Four particles on a line with contact forces, of masses 1, 1, 1 and 3

In the 1D continuum (ħ = 1), four particles with masses 1, 1, 1 and 3 have
H = p₁²/2 + p₂²/2 + p₃²/2 + p₄²/6 − 2δ(x₁₂) − 6δ(x₁₃) − 4δ(x₁₄) − 6δ(x₂₃) − 4δ(x₂₄) − δ(x₃₄).
E is the bottom of the spectrum at zero total momentum, with no exchange symmetry imposed. Here xᵢⱼ = xᵢ − xⱼ.

Final and intermediate bounds are rounded outwards (lower ones down, upper ones up). Percentage gaps come from the printed bounds.

1. Pairs. If the momentum k is conjugate to a separation x, the lowest level of ak² − gδ(x) is −g²/(4a). A sum of such terms is at least the sum of their minima, and repulsions can be dropped. If each particle splits its kinetic energy equally among its pairs, they get a = 1/3, 1/3, 2/9, 1/3, 2/9, 2/9, and E ≥ −(4/(1/3) + 2·36/(1/3) + 2·16/(2/9) + 1/(2/9))/4 = −753/8 ≥ −94.13.

2. Local energy. The kinks of ψ = exp(−(1/4)(4|x₁₂| + 12|x₁₃| + 12|x₁₄| + 12|x₂₃| + 12|x₂₄| + 3|x₃₄|)) cancel every δ. With the particles in a given order, ψ decays along each gap at a rate that sums the coefficients across it. Let Q = Σ (change of rate at a particle)²/(its mass). With rates in units of 1/4, Hψ/ψ = −(1/32)Q. Up to symmetry the orders are
1234: rates 28, 48, 27; Q = 28² + 20² + 21² + 27²/3 = 1868
1243: rates 28, 48, 27; Q = 28² + 20² + 21²/3 + 27² = 2060
1324: rates 28, 31, 27; Q = 28² + 3² + 4² + 27²/3 = 1052
1342: rates 28, 31, 28; Q = 28² + 3² + 3²/3 + 28² = 1580
1423: rates 28, 31, 27; Q = 28² + 3²/3 + 4² + 27² = 1532
3124: rates 27, 31, 27; Q = 27² + 4² + 4² + 27²/3 = 1004
By Barta's inequality the worst order, 1243, gives E ≥ −(1/32)·2060 = −515/8 ≥ −64.38.

3. The same ψ as a trial state. An order's weight is its relative multiplicity (1 unless marked) over the product of its rates:
Σ weights = 1/36288 + 1/36288 + 1/23436 + 1/24304 + 1/23436 + 1/22599 ≤ 0.00022585,
Σ weights·Q = 1868/36288 + 2060/36288 + 1052/23436 + 1580/24304 + 1532/23436 + 1004/22599 ≥ 0.32793,
so E ≤ −(1/32)·0.32793/0.00022585 ≤ −45.37.

Result: −64.38 ≤ E ≤ −45.37. Relative to the trial state's total binding, 45.37, the gaps are 107% (equal shares) and 41.9% (local energy). Orders equivalent to 1243 hold 12.2% of ψ², and those equivalent to 3124, with the largest weight, hold 19.6%.

The same argument bounds each pair of fragments. Their largest Q add up to one of these values, each shown for one split:
234 and 1: 24² + 9²/3 + 15² = 828
124 and 3: 16² + 8² + 24²/3 = 512
123 and 4: 16² + 8² + 24² = 896
34 and 12: 3² + 3²/3 + 4² + 4² = 44
24 and 13: 12² + 12²/3 + 12² + 12² = 480
So the break-up threshold is at least −(1/32)·896 = −28, and the cluster is bound by at least 17.37.

Second case. Four particles with masses 1, 1, 3 and 1 have
H = p₁²/2 + p₂²/2 + p₃²/6 + p₄²/2 + δ(x₁₂) − 3δ(x₁₄) − 3δ(x₂₄) − 6δ(x₃₄).

1. Pairs. If each particle splits its kinetic energy equally among its attractive pairs, they get a = 2/3, 2/3, 1/3, and E ≥ −(2·9/(2/3) + 36/(1/3))/4 = −33.75.

2. Local energy. The kinks of ψ = exp(−(1/2)(−|x₁₂| + 3|x₁₄| + 3|x₂₄| + 9|x₃₄|)) cancel every δ. With rates in units of 1/2, Hψ/ψ = −(1/8)Q. Up to symmetry the orders are
1234: rates 2, 6, 15; Q = 2² + 4² + 9²/3 + 15² = 272
1243: rates 2, 6, 9; Q = 2² + 4² + 3² + 9²/3 = 56
1324: rates 2, 11, 15; Q = 2² + 9²/3 + 4² + 15² = 272
1342: rates 2, 11, 2; Q = 2² + 9²/3 + 9² + 2² = 116
1423: rates 2, 11, 9; Q = 2² + 9² + 2² + 9²/3 = 116
3124: rates 9, 11, 15; Q = 9²/3 + 2² + 4² + 15² = 272
By Barta's inequality a worst order, 1234, gives E ≥ −(1/8)·272 = −34.

3. The same ψ as a trial state.
Σ weights = 1/180 + 1/108 + 1/330 + 1/44 + 1/198 + 1/1485 = 5/108 ≤ 0.046297,
Σ weights·Q = 272/180 + 56/108 + 272/330 + 116/44 + 116/198 + 272/1485 = 169/27 ≥ 6.2592,
so E ≤ −(1/8)·6.2592/0.046297 ≤ −16.89.

Result: −33.75 ≤ E ≤ −16.89. Relative to the trial state's total binding, 16.89, the gaps are 99.8% (equal shares) and 101% (local energy). Orders equivalent to 1234 hold 12.0% of ψ², and those equivalent to 1342, with the largest weight, hold 49.1%.

The same argument bounds each pair of fragments. Their largest Q (0 for one without attraction) add up to one of these values, each shown for one split:
234 and 1: 3² + 9²/3 + 12² = 180
124 and 3: 2² + 4² + 6² = 56
123 and 4: 0
34 and 12: 9²/3 + 9² = 108
24 and 13: 3² + 3² = 18
So the break-up threshold is at least −(1/8)·180 = −22.5, which is too low for −16.89 to prove binding.

Third case. Four particles with masses 1, 1, 1 and 3 have
H = p₁²/2 + p₂²/2 + p₃²/2 + p₄²/6 + δ(x₁₂) − δ(x₁₃) − 3δ(x₁₄) − δ(x₂₃) − 3δ(x₂₄) − 2δ(x₃₄).

1. Pairs. If each particle splits its kinetic energy equally among its attractive pairs, they get a = 5/12, 11/36, 5/12, 11/36, 2/9, and E ≥ −(2/(5/12) + 2·9/(11/36) + 4/(2/9))/4 = −2247/110 ≥ −20.43.

2. Local energy. The kinks of ψ = exp(−(1/4)(−2|x₁₂| + 2|x₁₃| + 9|x₁₄| + 2|x₂₃| + 9|x₂₄| + 6|x₃₄|)) cancel every δ. With rates in units of 1/4, Hψ/ψ = −(1/32)Q. Up to symmetry the orders are
1234: rates 9, 22, 24; Q = 9² + 13² + 2² + 24²/3 = 446
1243: rates 9, 22, 10; Q = 9² + 13² + 12²/3 + 10² = 398
1324: rates 9, 15, 24; Q = 9² + 6² + 9² + 24²/3 = 390
1342: rates 9, 15, 9; Q = 9² + 6² + 6²/3 + 9² = 210
1423: rates 9, 15, 10; Q = 9² + 6²/3 + 5² + 10² = 218
3124: rates 10, 15, 24; Q = 10² + 5² + 9² + 24²/3 = 398
By Barta's inequality the worst order, 1234, gives E ≥ −(1/32)·446 = −223/16 ≥ −13.94.

3. The same ψ as a trial state.
Σ weights = 1/4752 + 1/1980 + 1/3240 + 1/1215 + 1/1350 + 1/3600 ≤ 0.0028657,
Σ weights·Q = 446/4752 + 398/1980 + 390/3240 + 210/1215 + 218/1350 + 398/3600 ≥ 0.86011,
so E ≤ −(1/32)·0.86011/0.0028657 ≤ −9.37.

Result: −13.94 ≤ E ≤ −9.37. Relative to the trial state's total binding, 9.37, the gaps are 118% (equal shares) and 48.8% (local energy). Orders equivalent to 1234 hold 7.3% of ψ², and those equivalent to 1342, with the largest weight, hold 28.7%.

The same argument bounds each pair of fragments. Their largest Q (0 for one without attraction) add up to one of these values, each shown for one split:
234 and 1: 11² + 4² + 15²/3 = 212
124 and 3: 7² + 11² + 18²/3 = 278
123 and 4: 4² + 4² = 32
34 and 12: 6² + 6²/3 = 48
24 and 13: 9² + 9²/3 + 2² + 2² = 116
So the break-up threshold is at least −(1/32)·278 ≥ −8.69, and the cluster is bound by at least 0.68.